Ground-state bootstrap of a chain of quartic oscillators

On the whole of ℝ³, with ħ = 1, H = ½(p_x² + p_y² + p_z²) + V and
  V = (x² + y² + z²) + 0.25(x⁴ + y⁴ + z⁴) + 2yz + x²y².
Bound the ground energy E₀ on both sides.

Bounds, including derived ones, are rounded outwards (lower ones down, upper ones up). Widths, growth factors and percentages come from the printed numbers, and keep two significant digits.

Expanded, V = 0.25x⁴ + x²y² + 0.25y⁴ + 0.25z⁴ + x² + y² + 2yz + z². The ground state is invariant under x → −x and (y, z) → (−y, −z). The partial derivatives of V are
  V_x = x³ + 2xy² + 2x
  V_y = 2x²y + y³ + 2y + 2z
  V_z = z³ + 2y + 2z
Stationarity, ⟨[H, O]⟩ = 0, gives
  O = xp_x: ⟨p_x²⟩ = ⟨x⁴⟩ + 2⟨x²y²⟩ + 2⟨x²⟩
  O = yp_y: ⟨p_y²⟩ = 2⟨x²y²⟩ + ⟨y⁴⟩ + 2⟨y²⟩ + 2⟨yz⟩
  O = zp_z: ⟨p_z²⟩ = ⟨z⁴⟩ + 2⟨yz⟩ + 2⟨z²⟩
  O = yp_z − zp_y: −2⟨x²yz⟩ − ⟨y³z⟩ + ⟨yz³⟩ + 2⟨y²⟩ − 2⟨z²⟩ = 0
So E₀ = ⟨ε⟩, with ε = 0.75x⁴ + 3x²y² + 0.75y⁴ + 0.75z⁴ + 2x² + 2y² + 4yz + 2z².

Every state has ⟨O†O⟩ ≥ 0, and the ground state also has ⟨O†[H, O]⟩ ≥ 0, as O cannot lower its energy. For O = ∂_x + W, with a polynomial W, these are ⟨P⟩ ≥ 0 and ⟨N⟩ ≥ 0, where
  P = xV_x + W² − W_x, N = ½V_xx − 2WV_x + 0.5|∇W|², and likewise in the other variables.

From below:
  O = ∂_x + 1.7x: P₁ = x⁴ + 2x²y² + 4.89x² − 1.7
  O = ∂_y + 1.5y + 0.7z: P₂ = 2x²y² + y⁴ + 4.25y² + 4.1yz + 0.49z² − 1.5
  O = ∂_z + 0.7y + 1.4z: P₃ = z⁴ + 0.49y² + 3.96yz + 3.96z² − 1.4
  ε − 0.5P₁ − 0.5P₂ − 0.5P₃ = 0.25x⁴ + x²y² + 0.25y⁴ + 0.25z⁴ − 0.445x² − 0.37y² − 0.03yz − 0.225z² + 2.3
This equals 2.04 + 0.53x²y² + vᵀGv, where the positive pivots of G's Gaussian elimination show that it is a sum of squares:
  v = (z², yz, y², x², 1), G = [0.25, 0, −0.053, 0, −0.1125; 0, 0.106, 0, 0, −0.015; −0.053, 0, 0.25, 0.235, −0.185; 0, 0, 0.235, 0.25, −0.2225; −0.1125, −0.015, −0.185, −0.2225, 0.26], pivots ≈ 0.25, 0.11, 0.24, 0.019, 0.0092
Hence E₀ ≥ 2.04.

From above:
  O = ∂_x + 2.1x: N₄ = −4.2x⁴ − 8.4x²y² − 6.9x² + y² + 3.205
  O = ∂_y + 2.2y: N₅ = −8.8x²y² − 4.4y⁴ + x² − 7.3y² − 8.8yz + 3.42
  O = ∂_z + 2.1z: N₆ = −4.2z⁴ − 8.4yz − 6.9z² + 3.205
  −ε − 0.24N₄ − 0.23N₅ − 0.24N₆ = 0.258x⁴ + 1.04x²y² + 0.262y⁴ + 0.258z⁴ − 0.574x² − 0.561y² + 0.04yz − 0.344z² − 2.325
This equals −2.8 + 0.53x²y² + vᵀGv:
  v = (z², yz, y², x², 1), G = [0.258, 0, −0.015, 0, −0.172; 0, 0.03, 0, 0, 0.02; −0.015, 0, 0.262, 0.255, −0.2805; 0, 0, 0.255, 0.258, −0.287; −0.172, 0.02, −0.2805, −0.287, 0.475], pivots ≈ 0.26, 0.030, 0.26, 0.0090, 0.023
Hence E₀ ≤ 2.8.

Give weight 1 to x, y and z and weight 2 to each momentum. Both conditions, for all O up to a total weight, and stationarity, for products of two such O, form a semidefinite program in the moments. Its least and greatest ⟨H⟩ bound E₀, and its duals are checked exactly. The width between the bounds is relative to the zero-point energy, E₀ − min V ≈ 2.32.

constraints | free moments | lower | upper | width | seconds
⟨V⟩ with position moments only | 13 | −0.0001 | none | — | 0.04
weight 2, without ⟨O†[H, O]⟩ ≥ 0 | 12 | 2.09 | none | — | 0.04
weight 2 (13 operators) | 12 | 2.09 | 2.69 | 0.26 | 0.08
weight 3 (32 operators) | 32 | 2.31994 | 2.336 | 0.0069 | 0.2
weight 4 (71 operators) | 65 | 2.3209103 | 2.321000 | 3.9×10⁻⁵ | 1
weight 5 (140 operators) | 129 | 2.32091447 | 2.32091457 | 4.3×10⁻⁸ | 8

Trial states give E₀ ≤ 2.43 (Hartree product) and E₀ ≤ 2.32091449 (24 oscillator states a variable). The bootstrap's upper bound passes the first at weight 3.

With constraints left out at weight 4, each bound's distance from the opposite end of the best interval, [2.32091447, 2.32091449], grows by the factor in brackets:

restriction | lower | upper
momenta appear in no product | 2.3172 (×890) | 2.54 (×2600)
no O above weight 2 mixes three variables | 2.3209095 (×1.2) | 2.32103 (×1.4)
⟨O†[H, O]⟩ ≥ 0 only to weight 3, stationarity kept | 2.31994 (×230) | 2.336 (×180)
no O of weight 4 acts on y | 2.32055 (×87) | 2.3266 (×66)
no O of weight 4 acts on z | 2.32054 (×89) | 2.3261 (×61)

The same constraints bound other means. The further columns are uncertified.

mean of | certified at weight 4 | a loose optimum at weight 2, without ⟨O†[H, O]⟩ ≥ 0 | Hartree product state
x² | [0.27192, 0.27200] | 0.3026 | 0.27
y² | [0.32629, 0.32648] | 0.43 | 0.27
z² | [0.35248, 0.35270] | 0.46 | 0.30
x²y² | [0.08222, 0.08235] | 0 within 10⁻⁴ | 0.075
yz | [−0.12001, −0.11981] | −0.21 | 0 within 10⁻⁴
x²z² | [0.09472, 0.09484] | 0.14 | 0.081
x⁴ | [0.21537, 0.21550] | 0.2211 | 0.22
p_x² | [0.92387, 0.92398] | 0.83 | 0.91

The loose optimum has ⟨x⁴⟩/⟨x²⟩² = 2.41, while the true ratio is in [2.911, 2.915]. The covariance of x² and y² is in [−0.00659, −0.00637], so they are anticorrelated. A Gaussian with variances 0.27, 0.27 and 0.29 gives E₀ ≤ 2.433, above the best upper bound by 4.8% of the zero-point energy.